A ladder of bounds on the lowest ¹A₁, ³A₁ and ³B₂ levels of BeHe₂⁶⁺ (isosceles triangle with apex angle 45°, R = 1 bohr)

Two electrons move in the continuum around fixed nuclei: He(1) and He(2) are each a distance R from Be, at an angle of 45°, where R = 1. In atomic units Ĥ = h₁ + h₂ + 1/r₁₂, with h = −∇²/2 − 2/r_He(1) − 4/r_Be − 2/r_He(2). Energies omit the nuclear repulsion, 4/0.7654 + 2·8/1 ≈ 21.226. The point group is C2v, with He(1) at (0, 0.38, −0.46), Be at (0, 0, 0.46) and He(2) at (0, −0.38, −0.46). In each of the sectors ¹A₁ (totally symmetric), ³A₁ and ³B₂ (transforming like y), the levels are E₀ ≤ E₁ ≤ …, with each multiplet counted once. Enclose E₀.

Bounds are rounded outwards (lower ones and ρ down, upper ones up). Percentage gaps come from the printed numbers.

The simplest bound unites the centres. With the hydrogen-like g_A = −∇²/2 − 8/r_A, h = (1/4)g_He(1) + (1/2)g_Be + (1/4)g_He(2), so dropping the repulsion and filling each g's shells gives at least −64 for singlets (1s²) and −40 for triplets (1s 2s). The states of h below −1.59 are counted by the eigenvalues above 1 of its Birman–Schwinger kernel. Expanding that in 1950 Sturmians, with a bound on the rest, shows that eigenvalue number 30 is at most 0.959, so there are only 29: 12×a₁ + 7×b₂ + 7×b₁ + 3×a₂. Gaussian orbitals |i⟩ approximate those, and 4×a₁ + 2×b₂ + 2×b₁ + a₂ more allow for correlation. Bounds on their residuals prove h ≥ Σ eᵢ|i⟩⟨i| − 1.59(1 − P), where P projects on all 38. These are the main ones used below, with their radius about the centre of charge, their mean inverse distance from each kind of centre (which shows where they sit) and their e:

orbital | √⟨r²⟩ | ⟨1/r_He(1)⟩ | ⟨1/r_Be⟩ | e
1a₁ | 0.588 | 1.12 | 3.79 | −12.185
2a₁ | 0.759 | 1.98 | 1.47 | −8.432
1b₂ | 0.922 | 1.55 | 1.10 | −6.275
3a₁ | 1.4 | 0.73 | 1.12 | −4.496
4a₁ | 1.3 | 1.03 | 1.05 | −3.988
2b₂ | 1.3 | 1.02 | 1.05 | −3.964
5a₁ | 1.7 | 0.77 | 0.77 | −3.450
3b₂ | 2.0 | 0.68 | 0.61 | −2.955

¹A₁ has 16·17/2 (a₁⊗a₁) + 9·10/2 (b₂⊗b₂) + 9·10/2 (b₁⊗b₁) + 4·5/2 (a₂⊗a₂) = 236 configurations. ³A₁ has 16·15/2 (a₁⊗a₁) + 9·8/2 (b₂⊗b₂) + 9·8/2 (b₁⊗b₁) + 4·3/2 (a₂⊗a₂) = 198 configurations. ³B₂ has 16·9 (a₁⊗b₂) + 9·4 (b₁⊗a₂) = 180 configurations. Without repulsion a configuration has its bare energy, the sum of its e. A state with an electron outside P is only known to lie above −12.185 − 1.59 = −13.775, a ceiling on every bound from these orbitals. Bazley's projection restores part of the repulsion: by Cauchy–Schwarz, 1/r₁₂ is at least the operator that is (Q r₁₂ Q)⁻¹ on a set Q of configurations and 0 elsewhere, so that replacement lowers every level.

Alone in Q, a configuration is lifted by 1/⟨r₁₂⟩, which is less than its true ⟨1/r₁₂⟩, while the others stay at their bare energies. The lowest few are:

sector | configuration | bare | ⟨r₁₂⟩ | bare + 1/⟨r₁₂⟩ | ⟨1/r₁₂⟩
¹A₁ | (1a₁)² | −12.185 − 12.185 = −24.370 | 0.5851 | −22.66 | 2.36
¹A₁ | 1a₁ 2a₁ | −12.185 − 8.432 = −20.617 | 0.9158 | −19.53 | 1.52
¹A₁ | (2a₁)² | −8.432 − 8.432 = −16.864 | 0.8834 | −15.73 | 1.53
¹A₁ | 1a₁ 3a₁ | −12.185 − 4.496 = −16.681 | 1.281 | −15.90 | 1.09
³A₁ | 1a₁ 2a₁ | −12.185 − 8.432 = −20.617 | 1.079 | −19.69 | 1.05
³A₁ | 1a₁ 3a₁ | −12.185 − 4.496 = −16.681 | 1.320 | −15.92 | 0.901
³A₁ | 1a₁ 4a₁ | −12.185 − 3.988 = −16.173 | 1.422 | −15.47 | 0.868
³A₁ | 1a₁ 5a₁ | −12.185 − 3.450 = −15.635 | 1.720 | −15.05 | 0.699
³B₂ | 1a₁ 1b₂ | −12.185 − 6.275 = −18.460 | 1.119 | −17.57 | 1.03
³B₂ | 1a₁ 2b₂ | −12.185 − 3.964 = −16.149 | 1.261 | −15.36 | 0.947
³B₂ | 1a₁ 3b₂ | −12.185 − 2.955 = −15.140 | 2.049 | −14.65 | 0.589
³B₂ | 2a₁ 1b₂ | −8.432 − 6.275 = −14.707 | 1.158 | −13.84 | 0.995

With Q made of all configurations of the lowest orbitals (27 s in all), each sector's first two levels are bounded as follows:

orbitals | size of Q in ¹A₁ | E₀ ≥ | E₁ ≥ | size of Q in ³A₁ | E₀ ≥ | E₁ ≥ | size of Q in ³B₂ | E₀ ≥ | E₁ ≥
1 | 1 | −22.661 | −20.617 | 0 | −20.617 | −16.681 | 0 | −18.460 | −16.149
2 | 3 | −22.594 | −19.431 | 1 | −19.691 | −16.681 | 0 | −18.460 | −16.149
3 | 4 | −22.589 | −19.426 | 1 | −19.691 | −16.681 | 2 | −17.567 | −16.149
4 | 5 | −22.585 | −19.425 | 1 | −19.691 | −16.681 | 2 | −17.567 | −16.149
6 | 12 | −22.540 | −19.375 | 6 | −19.659 | −15.917 | 4 | −17.557 | −16.149
9 | 21 | −22.530 | −19.361 | 12 | −19.652 | −15.909 | 10 | −17.545 | −15.342
13 | 34 | −22.527 | −19.359 | 21 | −19.652 | −15.905 | 21 | −17.525 | −15.341
29 | 140 | −22.509 | −19.340 | 111 | −19.642 | −15.880 | 105 | −17.515 | −15.313
33 | 183 | −22.448 | −19.292 | 150 | −19.619 | −15.854 | 136 | −17.502 | −15.286
38 | 236 | −22.362 | −19.230 | 198 | −19.603 | −15.838 | 180 | −17.478 | −15.281

For a normalized ψ of K symmetrized correlated Gaussians, λ = ⟨Ĥ⟩ is an upper bound and r = (Ĥ − λ)ψ is the residual. If λ < ρ ≤ E₁, then (Ĥ − E₀)(Ĥ − ρ) ≥ 0, which gives Temple's E₀ ≥ λ − ‖r‖²/(ρ − λ). Even with half its kinetic energy, h is certified to stay above −22. So with T the electrons' kinetic energy and any s > 0, Ĥ + c ≥ (T + s)/2 for c = 44 + s/2. Dividing the product by Ĥ + c discounts the residual's short wavelengths, and gives the weighted bound E₀ ≥ λ − μ(ρ + c)/(ρ − λ) for a certified μ ≥ 2⟨r|(T + s)⁻¹|r⟩. Both norms are rounded up far enough to cover the rounding of λ.

¹A₁ has ρ = −19.23, s = 10 and c = 49:

K | λ | ‖r‖² | μ | Temple's bound | weighted bound | seconds
4 | −21.975 | 83.1 | 0.396 | −52.3 | −26.270 | 0.07
8 | −22.147 | 50.6 | 0.0954 | −39.5 | −23.121 | 0.2
16 | −22.182 | 25.0 | 0.0206 | −30.66 | −22.390 | 0.3
32 | −22.1900 | 10.5 | 0.00278 | −25.74 | −22.2180 | 0.7
64 | −22.19110 | 4.77 | 0.000309 | −23.81 | −22.19421 | 2.8
128 | −22.191208 | 1.51 | 2.62×10⁻⁵ | −22.702 | −22.191472 | 9.3
256 | −22.1912167 | 0.916 | 3.46×10⁻⁶ | −22.501 | −22.1912515 | 40

In the last row ρ − λ = 2.9612167, so the weighted bound subtracts 3.46×10⁻⁶·29.77/2.9612167 ≤ 0.0000348.

³A₁ has ρ = −15.838, s = 10 and c = 49:

K | λ | ‖r‖² | μ | Temple's bound | weighted bound | seconds
4 | −19.430 | 62.0 | 0.256 | −36.7 | −21.794 | 0.07
8 | −19.528 | 40.5 | 0.0929 | −30.6 | −20.363 | 0.1
16 | −19.569 | 24.3 | 0.0208 | −26.09 | −19.754 | 0.4
32 | −19.5774 | 8.68 | 0.00267 | −21.90 | −19.6011 | 0.9
64 | −19.57845 | 3.54 | 0.000289 | −20.525 | −19.58102 | 2.6
128 | −19.578557 | 1.62 | 3.17×10⁻⁵ | −20.012 | −19.578839 | 9.0
256 | −19.5785685 | 0.735 | 5.45×10⁻⁶ | −19.776 | −19.5786169 | 35

In the last row ρ − λ = 3.7405685, so the weighted bound subtracts 5.45×10⁻⁶·33.162/3.7405685 ≤ 0.0000484.

³B₂ has ρ = −15.281, s = 10 and c = 49:

K | λ | ‖r‖² | μ | Temple's bound | weighted bound | seconds
4 | −17.228 | 54.9 | 0.315 | −45.5 | −22.684 | 0.07
8 | −17.382 | 43.9 | 0.130 | −38.3 | −19.469 | 0.2
16 | −17.436 | 20.0 | 0.0288 | −26.72 | −17.887 | 0.4
32 | −17.4490 | 11.2 | 0.00458 | −22.62 | −17.5203 | 0.9
64 | −17.4508 | 3.92 | 0.000669 | −19.26 | −17.4612 | 2.7
128 | −17.45111 | 1.83 | 7.75×10⁻⁵ | −18.295 | −17.45232 | 8.9
256 | −17.451144 | 0.797 | 1.24×10⁻⁵ | −17.819 | −17.451337 | 36

In the last row ρ − λ = 2.170144, so the weighted bound subtracts 1.24×10⁻⁵·33.719/2.170144 ≤ 0.000193.

Here are the lower bounds together. In brackets is each one's gap to the best upper bound, relative to the ionization energy (the ion's ground energy, from a separate trial function, less this level's upper bound: −12.179 + 22.191 = 10.012 for ¹A₁, −12.179 + 19.578 = 7.399 for ³A₁, −12.179 + 17.451 = 5.272 for ³B₂).

method | ¹A₁ | ³A₁ | ³B₂
united centres | −64 (418%) | −40 (276%) | −40 (428%)
bare | −24.370 (22%) | −20.617 (14%) | −18.460 (19%)
Bazley, one configuration | −22.661 (4.7%) | −19.691 (1.5%) | −17.567 (2.2%)
Bazley, 38 orbitals | −22.362 (1.7%) | −19.603 (0.33%) | −17.478 (0.51%)
Temple | −22.501 (3.1%) | −19.776 (2.7%) | −17.819 (7.0%)
weighted | −22.1912515 (0.00035%) | −19.5786169 (0.00065%) | −17.451337 (0.0037%)
E₀ ∈ | [−22.1912515, −22.1912167] | [−19.5786169, −19.5785685] | [−17.451337, −17.451144]

³A₁ − ¹A₁ is in [2.6125998, 2.6126830], and the first row whose bound on ³A₁ proves that order is "bare". ³B₂ − ¹A₁ is in [4.7398797, 4.7401075], and the first row whose bound on ³B₂ proves that order is "bare". Adding at least 21.226 for the centres puts ¹A₁ above −0.966, at least 12.631 above separated ground-state Be²⁺ + He²⁺ + He²⁺ (at most −(4 − 5/16)² ≤ −13.597, by a screened 1s² trial function). Adding at least 21.226 for the centres puts ³A₁ above 1.647, at least 11.647 above separated ground-state Be³⁺ + He⁺ + He²⁺ (−8 − 2 = −10). The lowest triplet is ³A₁, as the same methods give ³B₂ ≥ −17.451337, ³B₁ ≥ −16.627 and ³A₂ ≥ −14.698. The last trial functions have these means, which are not bounds (Σ runs over the electrons, and equivalent centres are averaged):

state | kinetic energy | r₁₂ | 1/r₁₂ | Σ1/r_He(1) | Σ1/r_Be
¹A₁ | 12.572 | 0.687 | 1.979 | 2.396 | 6.789
³A₁ | 12.538 | 1.12 | 1.008 | 3.081 | 5.200
³B₂ | 11.428 | 1.18 | 0.971 | 2.657 | 4.806